Temple and Schur bounds for Fe₃ as a sulfide-bridged linear trimer

Sites 1, 3 are Fe³⁺ (s = 5/2); site 2 is Fe²⁺ (s = 2). H = Σ J Sᵢ·Sⱼ over 3 bonds (model values, cm⁻¹):
J = 450 on 1–3
J = 150 on 2–3
J = 120 on 1–2
Bound E(S), the lowest energy of total spin S, and find the ground state's spin.

Bounds are rounded outwards (lower ones down, upper ones up), and the terms of Schur's sum are rounded up. Errors and differences come from the printed numbers.

With S(…) summing spins, H is H₀ = 450 S₁·S₃ + 120 S(1,3)·S₂ plus V = 30 S₂·S₃. If S(1,3) has spin a, H₀ has Kambe's levels ε = 165 a(a+1) + 60 S(S+1) − 4297.5. Also 30 S₂·S₃ ≥ −30×2×(5/2 + 1) = −210.

By Weyl, a sector's nth level is at least its nth ε − 210; ρ is this bound for n = 2. Its first Kambe state has ⟨H⟩ = η ≥ E, where each bond of V adds J × projection factors × the dot product of the groups it joins. V's squared elements w to other states follow from 6j symbols, and only nonzero ones are listed. Temple gives E ≥ η − Σw/(ρ − η) if η < ρ. The Schur complement gives E ≥ L if L < ρ and Σ w/(ε − 210 − L) ≤ η − L.

S = 2, 5 multiplets: a = 0 at ε = −3937.5, 1 at −3607.5, 2 at −2947.5, 3 at −1957.5, …
  η = −3937.5 + 0 = −3937.5, and ρ = −3817.5.
  To a = 1 at −3607.5: w = 30²×35/2 = 15750
  Temple: E ≥ −3937.5 − 15750/120 ≥ −4068.8.
  Schur: L = −4016.7 works, as 15750/199.2 ≤ 79.07 ≤ 79.2.

S = 1, 3 multiplets: a = 1 at ε = −3847.5, 2 at −3187.5, 3 at −2197.5.
  η = −3847.5 + 30×(1/2)×(−3) = −3892.5, and ρ = −3397.5.
  To a = 2 at −3187.5: w = 30²×24/5 = 4320
  Temple: E ≥ −3892.5 − 4320/495 ≥ −3901.3.
  Schur: L = −3901.1 works, as 4320/503.6 ≤ 8.58 ≤ 8.6.

Diagonalization certifies −3982.525 ≤ E(2) ≤ −3982.524. Errors from that upper end, relative to η − E ≈ −3937.5 + 3982.524 = 45.024, with Schur and Ritz keeping the lowest Kambe states exactly:
  Weyl: ≥ −4147.5 (366%)
  Temple: ≥ −4068.8 (192%)
  1 state: ≥ −4016.7 (76%), ≤ −3937.5 (100%)
  2 states: ≥ −3982.76 (0.52%), ≤ −3981.3 (2.7%)
  3 states: ≥ −3982.525 (<0.01%), ≤ −3982.520 (<0.01%)
Second-order perturbation theory, −3937.5 − 15750/330 ≈ −3985.2, is too low by 5.9% of η − E.

For other spins Weyl gives E(0) ≥ −3517.5 from a = 2, E(3) ≥ −3457.5 from a = 1, E(4) ≥ −2317.5 from a = 2, and no less for the rest. So S = 2 is lowest, by between −3901.1 + 3982.524 = 81.424 and −3892.5 + 3982.525 = 90.025 cm⁻¹.